Counting the bound states of the well e^(−r) + 12r e^(−3r)

In the continuum in three dimensions, H = −∇² + V(r) (ħ = 1, mass ½), with V(r) = −50(e^(−r) + 12r e^(−3r)). For E = 0, −20 and −50, limit the number N(ℓ) of levels below E with angular momentum ℓ, and the total Σ(2ℓ + 1)N(ℓ).

Limits and their constants are rounded outwards to the digits shown (lower ones down, upper ones up), before being turned into whole counts. The tables' limits and the percentages come from the printed numbers.

In t = ln r, N(ℓ) counts the levels of −d²/dt² − q below −λ², where λ = ℓ + ½ and q = r²(E − V). At E = 0, q = 50r²e^(−r) + 600r³e^(−3r), which peaks at r ≈ 1.2. As q ≤ 50.02 ≤ 7.5², only ℓ ≤ 6 can count (Hardy). Each nodal interval needs its own share of ∫q₊^p dt, where q₊ = max(q, 0) (Bargmann for p = 1, otherwise Glaser–Martin–Grosse–Thirring):
∫q₊ dt = 850/9 ≈ 94.444, times 1/2, gives N ≤ 47.23/λ
∫q₊² dt = 353125/108 ≈ 3269.7, times 3/16, gives N ≤ 613.1/λ³
∫q₊⁴ dt ≈ 5653750, times 945/8192, gives N ≤ 652200/λ⁷
Solvable wells in t, with y ∝ r^b, give both limits. Pöschl and Teller's c + Ay/(1 + y)² has ⌈(√(A + b²/4) − 2√(λ² − c))/b − ½⌉ levels. A negative count means none. Interval arithmetic proves:
(a) Aimed at ℓ = 4, y = (r/1.2)^(3/2) allows q ≥ −24.28 + 288y/(1 + y)², so N ≥ ⌈10.824 − 4√(λ² + 24.28)/3⌉.
(b) Aimed at ℓ = 0, y = (r/1.2)² allows q ≥ −3.65 + 212y/(1 + y)², so N ≥ ⌈6.797 − √(λ² + 3.65)⌉.
(c) Aimed at ℓ = 0, y = (r/1.2)² allows q ≤ 208y/(1 + y)², so N ≤ ⌈6.729 − λ⌉.
The table has the three integral limits that depend on λ, which are to be rounded down, and the lettered ones, which are to be rounded up. Then come the range that all the limits prove, and the true N from a validated node count.
ℓ | p=1 | p=2 | p=4 | (a) | (b) | (c) | proved | N
0 | 94.5 | 4910 | 83500000 | 4.22 | 4.82 | 6.23 | 5–7 | 6
1 | 31.5 | 182 | 38200 | 3.95 | 4.36 | 5.23 | 5–6 | 5
2 | 18.9 | 39.3 | 1070 | 3.45 | 3.65 | 4.23 | 4–5 | 4
3 | 13.5 | 14.3 | 102 | 2.76 | 2.80 | 3.23 | 3–4 | 4
4 | 10.5 | 6.73 | 17.5 | 1.92 | 1.90 | 2.23 | 2–3 | 3
5 | 8.59 | 3.69 | 4.29 | 0.97 | 0.97 | 1.23 | 1–2 | 2
6 | 7.27 | 2.24 | 1.34 | −0.06 | 0.02 | 0.23 | 1 | 1
The total, 131, is bracketed by 5 + 15 + 20 + 21 + 18 + 11 + 13 = 103 and 7 + 18 + 25 + 28 + 27 + 22 + 13 = 140. For ℓ ≤ 6, Bargmann alone allows 637, and all the integrals 468. Numerically, as λ rises from ½, N drops at λ ≈ 1.131, 2.404, 3.528, 4.567, 5.574 and 6.583. These have Σλ ≈ 23.787 and Σλ³ ≈ 612.97, which are 50% and 99.98% of their Lieb–Thirring limits, 47.23 and 613.1.

At E = −20, q = 10r²(−2 + 5e^(−r) + 60r e^(−3r)), which peaks at r ≈ 0.86 and vanishes at 1.53. As q ≤ 29.78 ≤ 5.5², only ℓ ≤ 4 can count. The integrals are about 36.368, 764.42 and 481070, so N ≤ 18.19/λ, 143.4/λ³ and 55500/λ⁷.
Morse's c + A(2y − y²) has ⌈(√A − √(λ² − c))/|b| − ½⌉ levels.
(a) Aimed at ℓ = 3, y = r/0.86 allows q ≥ −26.05 + 55(2y − y²), so N ≥ ⌈6.916 − √(λ² + 26.05)⌉.
(b) Aimed at ℓ = 0, y = (r/0.91)^(3/2) allows q ≥ −2.68 + 31(2y − y²), so N ≥ ⌈3.211 − 2√(λ² + 2.68)/3⌉.
(c) Aimed at ℓ = 3, y = (r/0.82)³ allows q ≤ 3.69 + 108y/(1 + y)², so N ≤ ⌈3.000 − 2√(λ² − 3.69)/3⌉ for λ² > 3.69.
(d) Aimed at ℓ = 0, y = (r/0.81)^(5/2) allows q ≤ 0.05 + 124y/(1 + y)², so N ≤ ⌈3.983 − 4√(λ² − 0.05)/5⌉.
ℓ | p=1 | p=2 | p=4 | (a) | (b) | (c) | (d) | proved | N
0 | 36.4 | 1150 | 7110000 | 1.78 | 2.06 | none | 3.63 | 3–4 | 3
1 | 12.2 | 42.5 | 3250 | 1.59 | 1.73 | none | 2.80 | 2–3 | 2
2 | 7.28 | 9.18 | 90.94 | 1.23 | 1.21 | 1.94 | 1.992 | 2 | 2
3 | 5.20 | 3.35 | 8.63 | 0.72 | 0.63 | 1.05 | 1.19 | 1–2 | 1
4 | 4.05 | 1.58 | 1.49 | 0.11 | 0.01 | 0.29 | 0.39 | 1 | 1
The total, 35, is bracketed by 3 + 6 + 10 + 7 + 9 = 35 and 4 + 9 + 10 + 14 + 9 = 46.

At E = −50, q = 50r²(−1 + e^(−r) + 12r e^(−3r)), which peaks at r ≈ 0.63 and vanishes at 0.978. As q ≤ 13.39 ≤ 4.5², only ℓ ≤ 3 can count. The integrals are about 13.867, 129.75 and 16394, so N ≤ 6.934/λ, 24.33/λ³ and 1892/λ⁷.
(a) Aimed at ℓ = 2, y = (r/0.63)^(3/2) allows q ≥ −4.68 + 18(2y − y²), so N ≥ ⌈2.328 − 2√(λ² + 4.68)/3⌉.
(b) Aimed at ℓ = 0, y = (r/0.66)² allows q ≥ −0.21 + 13(2y − y²), so N ≥ ⌈1.302 − √(λ² + 0.21)/2⌉.
(c) Aimed at ℓ = 2, y = (r/0.58)⁴ allows q ≤ 2.55 + 48y/(1 + y)², so N ≤ ⌈1.303 − √(λ² − 2.55)/2⌉ for λ² > 2.55.
(d) Aimed at ℓ = 0, y = (r/0.54)³ allows q ≤ 0.03 + 60y/(1 + y)², so N ≤ ⌈2.130 − 2√(λ² − 0.03)/3⌉.
ℓ | p=1 | p=2 | p=4 | (a) | (b) | (c) | (d) | proved | N
0 | 13.9 | 195 | 243000 | 0.84 | 0.96 | none | 1.82 | 1–2 | 2
1 | 4.63 | 7.21 | 111 | 0.57 | 0.51 | none | 1.14 | 1–2 | 1
2 | 2.78 | 1.56 | 3.10 | 0.12 | 0.03 | 0.35 | 0.47 | 1 | 1
3 | 1.99 | 0.57 | 0.30 | −0.42 | −0.47 | −0.25 | −0.20 | 0 | 0
The total, 10, is bracketed by 1 + 3 + 5 = 9 and 2 + 6 + 5 = 13.